Sums of squares for a spin-½ chain with XIZ and YY terms

Each site n ∈ ℤ has a spin ½, with Pauli matrices Xₙ, Yₙ, Zₙ, and

H = Σₙ [XₙZₙ₊₂ − 0.5 YₙYₙ₊₁].

Bound the ground-state energy per site, e, by writing H as a constant plus squares.

Bounds are rounded outwards (lower ones down, upper ones up), but values after ≈ are rounded to the nearest. Gaps come from the printed numbers.

Term by term, e ≥ −1.5. Anticommuting terms do better, with a term shared among its translates where that helps: (0.5X₁Z₃ − 0.5Y₂Y₃ + 0.5X₃Z₅)² = 0.75, so e ≥ −√0.75 ≥ −0.867.

A square A†A has a nonnegative mean, and a Pauli string's lies in [−1, 1]. Write ≃ for equality once summed over translates.
A = 4 − Y₂Y₃ − 3Y₁Y₃ + 2X₃Z₅ has A†A = 30 + 6Y₁Y₂ − 8Y₂Y₃ − 24Y₁Y₃ + 16X₃Z₅ ≃ 30 − 2Y₁Y₂ + 16X₁Z₃ − 24Y₁Y₃.
B = 7 − 2Y₂Y₃ − 2Y₃Y₄ + 4X₁Z₃ + 4X₃Z₅ has B†B = 89 − 28Y₂Y₃ − 28Y₃Y₄ + 56X₁Z₃ + 8Y₂Y₄ + 56X₃Z₅ ≃ 89 − 56Y₁Y₂ + 112X₁Z₃ + 8Y₁Y₃.
The summand of H is then ≃ (1/352) A†A + (3/352) B†B − 27/32 − (3/176) Y₁Y₂, so e ≥ −27/32 − 3/176 = −303/352 ≈ −0.8608.

Matrix-product states of bond dimension χ give e ≤ −0.650 (χ = 2), −0.740 (χ = 4), −0.756 (χ = 8), −0.760 (χ = 16) and −0.762 (χ = 32). From its unrounded means, the best has ⟨A†A⟩ = 5.6 and ⟨B†B⟩ = 8.8. With their weights these contribute 0.016 + 0.075 = 0.091 to its excess of about 0.099 over −303/352, and the leftover strings the rest. The best product state found has −0.500, which puts the correlation energy at about 0.262. Gaps to −0.762 below are fractions of that.

A semidefinite program finds the best squares built from all strings, of limited length, in a window of sites, with leftover terms of H bounded by their size:

most factors | most sites spanned | window | strings | e ≥ | gap | time
1 | 1 | 4 | 13 | −1.5 | 282% | 0.02 s
1 | 1 | 12 | 37 | −1.5 | 282% | 0.02 s
2 | 2 | 4 | 40 | −1.119 | 136% | 0.03 s
2 | 2 | 10 | 112 | −1.00001 | 91% | 0.05 s
2 | 3 | 6 | 100 | −0.838 | 29% | 0.05 s
3 | 3 | 4 | 112 | −1.119 | 136% | 0.04 s
3 | 3 | 6 | 208 | −0.825 | 24% | 0.1 s
2 | 3 | 10 | 184 | −0.822 | 23% | 0.1 s
3 | 3 | 8 | 304 | −0.823 | 23% | 0.3 s
3 | 3 | 12 | 496 | −0.804 | 16% | 1 s
3 | 4 | 6 | 397 | −0.821 | 23% | 0.3 s
4 | 4 | 6 | 640 | −0.821 | 23% | 1 s
4 | 4 | 8 | 1024 | −0.821 | 23% | 9 s

So −0.804 ≤ e ≤ −0.762. The lower bound comes from the row (3, 3, 12), by a separate certificate that is not printed.

uncertified mean | best row's optimum | trial state
XₙZₙ₊₂ | −0.575 | −0.496
YₙYₙ₊₁ | 0.457 | 0.532
YₙYₙ₊₂ | 0.529 | 0.643